A sum of squares for two coupled anharmonic coordinates

(a) A particle in two dimensions has H = −∇² + V with V = 4x⁴ + x²y²/2 + y²/2 (ħ²/2m = 1). E₀ is its lowest energy. Enclose E₀ between a sum of squares and a Gaussian.
(b) As in (a), with V = 4x⁴ + x²y²/2 + y².
(c) As in (a), with V = 4x⁴ + x²y²/2 + 9y².

Bounds are rounded outwards (lower ones down, upper ones up). Gaps and percentages come from the rounded numbers as printed.

(a) For any real vector field W, H = ΣAᵢ†Aᵢ + U with Aᵢ = ∂ᵢ + Wᵢ and U = V + div W − |W|². So E₀ ≥ min U.

W = (2x/3, 2y/3) has div W = 4/3 and |W|² = 4x²/9 + 4y²/9, so
  U = 4x⁴ + x²y²/2 − 4x²/9 + y²/18 + 4/3
    = 4(x² − 1/18)² + x²y²/2 + y²/18 + 107/81
and E₀ ≥ 107/81 > 1.32.

W = (5x/3, 2y/3) has div W = 7/3 and |W|² = 25x²/9 + 4y²/9, so
  U = 4x⁴ + x²y²/2 − 25x²/9 + y²/18 + 7/3
    = 4(x² − 25/72)² + x²y²/2 + y²/18 + 2399/1296
and E₀ ≥ 2399/1296 > 1.85.

Upper bound. Let ψ² be Gaussian with variances (α, β) and mean 0, so that its kinetic energy is 1/(4α) + 1/(4β). Here ⟨V⟩ = 12α² + αβ/2 + β/2. With α = 1/5 and β = 3/5, E₀ ≤ (5/4 + 5/12) + (12/25 + 3/50 + 3/10) = 188/75 < 2.51.

So 1.85 ≤ E₀ ≤ 2.51, a gap of 27% of the zero-point energy. Numerically (uncertified) E₀ ≈ 2.465. On the same scale the lower bounds 1.32 and 1.85 miss it by 46% and 25%, and the upper by 1.8%.

(b) W = (x, y) has div W = 2 and |W|² = x² + y², so
  U = 4x⁴ + x²y²/2 − x² + 2
    = 4(x² − 1/8)² + x²y²/2 + 31/16
and E₀ ≥ 31/16 > 1.93.

W = (3x/2, y) has div W = 5/2 and |W|² = 9x²/4 + y², so
  U = 4x⁴ + x²y²/2 − 9x²/4 + 5/2
    = 4(x² − 9/32)² + x²y²/2 + 559/256
and E₀ ≥ 559/256 > 2.18.

Upper bound. Here ⟨V⟩ = 12α² + αβ/2 + β. With α = 1/5 and β = 2/5, E₀ ≤ (5/4 + 5/8) + (12/25 + 1/25 + 2/5) = 559/200 < 2.80.

So 2.18 ≤ E₀ ≤ 2.80, a gap of 23% of the zero-point energy. Numerically (uncertified) E₀ ≈ 2.738. On the same scale the lower bounds 1.93 and 2.18 miss it by 30% and 20%, and the upper by 2.3%.

(c) W = (2x, 2y) has div W = 4 and |W|² = 4x² + 4y², so
  U = 4x⁴ + x²y²/2 − 4x² + 5y² + 4
    = 4(x² − 1/2)² + x²y²/2 + 5y² + 3
and E₀ ≥ 3.

W = (3x/2, 3y) has div W = 9/2 and |W|² = 9x²/4 + 9y², so
  U = 4x⁴ + x²y²/2 − 9x²/4 + 9/2
    = 4(x² − 9/32)² + x²y²/2 + 1071/256
and E₀ ≥ 1071/256 > 4.183.

Upper bound. Here ⟨V⟩ = 12α² + αβ/2 + 9β. With α = 1/4 and β = 1/6, E₀ ≤ (1 + 3/2) + (3/4 + 1/48 + 3/2) = 229/48 < 4.771.

So 4.183 ≤ E₀ ≤ 4.771, a gap of 13% of the zero-point energy. Numerically (uncertified) E₀ ≈ 4.7021. On the same scale the lower bounds 3.000 and 4.183 miss it by 36% and 11%, and the upper by 1.5%.